Free energy of the four-level solid-on-solid model on the square lattice

The infinite square lattice has a site at each integer (x,y). Bonds join sites that differ by (1,0) or (0,1). Each site has a height h = 0 to 3, with steps gᵢⱼ = |hᵢ − hⱼ|, and eᵢ is 1 at either wall (h = 0 or 3) and 0 between them. The Boltzmann weight has a factor (1/2)^gᵢⱼ for each bond and (1/2)^eᵢ for each site. Bound κ = lim Z^(1/N), where Z sums these weights on a rectangle of N sites with free boundaries. The free energy per site is −kT ln κ.

Bounds are rounded outwards (lower ones down, upper ones up), and the gaps between them come from the printed numbers.

Let λₙ and μₙ be the growth factors of Z per row on an open strip and on a cylinder, with rows of n sites. Building Z column by column instead uses a matrix S that is symmetric, because the weights are mirror symmetric. It is also positive semidefinite, by Schur's product theorem, since the matrix of weights along a bond of a row is. Rayleigh's principle for S, with half of a strip as trial vector, gives κ^(n−m) ≥ λₙ/λₘ for any m < n, and tr Sⁿ gives κⁿ ≤ μₙ (Calkin–Wilf).

Each growth factor is the top eigenvalue of a transfer matrix T. Rows equivalent under spatial symmetry or exchanging 0 with 3 and 1 with 2 form one class. Entry (i, j) sums the weights of all rows of class j that can follow one of class i.

Strip of 1, on 0, 1: 16T = [9 12; 6 24], so λ₁ = (33 + 3√57)/32 ≈ 1.7390.
Strip of 2, on 00, 01, 02, 03, 11, 12: 2048T = [520 544 160 16 640 256; 272 704 224 20 1280 512; 160 448 352 34 1024 640; 128 320 272 65 512 320; 160 640 256 16 2560 1024; 128 512 320 20 2048 1280] maps (11, 18, 16, 9, 31, 28) to (45224, 73444, 65426, 36937, 125552, 115252), so 125552/31 ≤ 2048λ₂ ≤ 115252/28. Numerically, λ₂ ≈ 1.9884.
Cylinder of 2, joined both ways round, on 00, 01, 02, 03, 11, 12: 16384T = [4160 2176 320 16 5120 1024; 2176 2816 448 20 10240 2048; 1280 1792 704 34 8192 2560; 1024 1280 544 65 4096 1280; 1280 2560 512 16 20480 4096; 1024 2048 640 20 16384 5120] maps (12, 20, 17, 9, 36, 31) to (315088, 522356, 437746, 234857, 939664, 812852), so 437746/17 ≤ 16384μ₂ ≤ 315088/12. Numerically, μ₂ ≈ 1.5942.

Each eigenvalue lies between a Rayleigh quotient and the largest ratio (Tv)ᵢ/vᵢ of a positive vector (Collatz–Wielandt), and what follows uses those enclosures unrounded, or the exact values. The table takes the best m, and gives the least gap so far in ln κ over the estimated entropy, Δ ≈ 0.68 per site.
n | m | κ ≥ | κ ≤ | gap/Δ | time
2 | 1 | 1.1433 | 1.2627 | 15% | <0.01 s
3 | 2 | 1.1806 | 1.2084 | 3.4% | <0.01 s
4 | 3 | 1.1844 | 1.1945 | 1.2% | 0.01 s
5 | 4 | 1.1848 | 1.1894 | 0.57% | 0.03 s
6 | 5 | 1.1849 | 1.1872 | 0.29% | 0.1 s
7 | 6 | 1.1849 | 1.1862 | 0.16% | 0.3 s
8 | 7 | 1.18494 | 1.18559 | 0.081% | 2 s
9 | 8 | 1.18494 | 1.18531 | 0.046% | 12 s

Altogether 0.16969 ≤ ln κ ≤ 0.17001. With all weights raised to the powers 1 ∓ 0.05, μ₈ gives κ ≤ 1.21806 and κ ≤ 1.15680. As ln κ is convex in that power, chords to κ ≥ 1.18494 bound its slope, the mean log weight per site: −0.552 ≤ ⟨ln w⟩ ≤ −0.480. So the entropy has 0.649 ≤ ln κ − ⟨ln w⟩ ≤ 0.723.